13 + 7 unequal charges on the sphere S² with the long-range repulsion −r

20 classical particles lie on the unit sphere in ℝ³: 13 of kind A with charge q = 1 and 7 of kind B with charge q = 3. A pair at chord distance r has the energy qq′ times −r. Enclose the lowest total energy E₀.

Bounds are rounded outwards (lower ones down, upper ones up). Unless stated otherwise, gaps come from the printed bounds, and shares of the gap are rounded so that they add up.

With t = x·y = 1 − r²/2, two unit charges have f(t) = −(2 − 2t)^(1/2). The zonal polynomials of S² are P₁ = t, P₂ = (3t² − 1)/2, P₃ = (5t³ − 3t)/2, P₄ = (35t⁴ − 30t² + 3)/8, … By the addition theorem, Σ_ij z_i z_j P_k(t_ij) ≥ 0 for any weights z.

First take z = q. Then any h = Σ c_k P_k ≤ f with c₁, c₂, … ≥ 0 gives E₀ ≥ [1156c₀ − 76h(1)]/2, as Σq = 34 and Σq² = 76. That is the Delsarte–Yudin problem for M = 289/19 ≈ 15.211 equal particles. If their low multipoles vanished, a particle's partners would have Σ t^j = M⟨t^j⟩ − 1, with the uniform average ⟨t^j⟩, that is −1, 4.0702, −1, 2.0421, −1, 1.1729, … The best h of degree m touches f at the nodes t of their Gauss or Radau rule, with weights w, and proves 38 Σ w f. The table uses the unrounded t and w.
m | t (w) | f(t) | lower bound
1 | −0.070 (14.21) | −1.463 | −790.1
2 | −1 (3.49), 0.232 (10.72) | −2.000, −1.239 | −770.04
3 | −0.620 (6.85), 0.442 (7.36) | −1.800, −1.057 | −764.21
4 | −1 (1.46), −0.383 (6.86), 0.522 (5.9) | −2.000, −1.663, −0.9774 | −763.011
5 | −0.832 (3.19), −0.208 (5.86), 0.557 (5.16) | −1.914, −1.554, −0.9408 | −762.724

A single h touches f at the same t for all pairs, whatever their charges. Instead give pairs of the kinds a and b their own h_ab = c_ab + Σ G_k[a, b] P_k ≤ f. If the matrices G_k are positive semidefinite, each multipole term T_k = ½ Σ_ij q_i q_j G_k[a_i, a_j] P_k(t_ij) is nonnegative, and E is a constant plus Σ_pairs qq′(f − h_ab) + Σ T_k. A certificate of degree 4, checked in interval arithmetic, is
h_AA = −1.341822 + 0.78482 P₁ + 0.16623 P₂ + 0.06211 P₃ + 0.02252 P₄
h_AB = −1.343368 + 0.77464 P₁ + 0.15389 P₂ + 0.04839 P₃ + 0.0125 P₄
h_BB = −1.3467 + 0.7646 P₁ + 0.14247 P₂ + 0.03813 P₃ + 0.00694 P₄
The G_k pass an exact positivity test, with determinants 6.2×10⁻⁶, 6.6×10⁻⁷, 2.7×10⁻⁵, 3.9×10⁻⁸. The constant is qq′c_ab for each pair, less ½q² Σ_k G_k[a, a] for each particle:
E₀ ≥ 78 × (−1.341822) + 273 × (−1.343368) + 189 × (−1.3467) − 6.5 × 1.03568 − 31.5 × 0.95214 = −762.65221.

Semidefinite programs give the best certificates. The middle columns are the dual optimum's nearest shell with at least 0.05 partners, as t (partners), and are uncertified.
degree | A around A | A around B | B around B | lower bound | seconds
1 | 0.01 (12) | −0.055 (13) | −0.125 (6) | −789.9 | 0.08
2 | 0.346 (9.85) | 0.251 (9.25) | 0.149 (4.77) | −769.82 | 0.1
4 | 0.691 (6.44) | 0.531 (4.04) | 0.38 (3.48) | −762.650 | 0.2
5 | 0.767 (4.5) | 0.558 (4.09) | 0.383 (3.21) | −762.247 | 0.3
7 | 0.795 (4.09) | 0.595 (2.87) | 0.39 (3.55) | −762.0962 | 0.4
12 | 0.805 (4.18) | 0.599 (2.04) | 0.409 (3.7) | −762.0572 | 0.8
20 | 0.806 (4.12) | 0.598 (2.06) | 0.409 (3.69) | −762.0564 | 1.2

The best of 800 numerical descents (point group C1) has its nearest pairs in these ranges (up to four in a row).
pairs | t (partners) | energy of all such pairs
A around A | 0.86 to 0.73 (3.85), 0.57 to 0.2 (4.31), 0.04 to −0.35 (2.77), −0.51 (0.15) | −86.99709
A around B | 0.66 to 0.53 (2.43), 0.21 to 0.04 (2.57), −0.02 to −0.11 (0.43), −0.26 to −0.57 (4.57) | −414.85364
B around B | 0.44 to 0.34 (3.43), −0.34 (0.29), −0.49 to −0.57 (2), −0.97 (0.29) | −260.17776
So −762.0564 ≤ E₀ ≤ −762.0284. Relative to the correlation energy (the 42.03 saved over random positions), the gap is 1.7% with a single h of degree 5, and with matrices 66% at degree 1, 19% at 2, 1.5% at 4, 0.52% at 5, 0.16% at 7, 0.069% at 12 and 0.067% at 20.

From unrounded values, the last gap comes from T₃ (24%), f − h on AB pairs (16%), f − h on AA pairs (11%), T₄ (10%) and other terms, each no larger (39% in all). In the degree-20 certificate, the top eigenvectors of G₁, G₂, …, times the charges, weight a B 2.95, 2.7, 2.2, 1.51, 0.63 times as much as an A, against the charge ratio 3.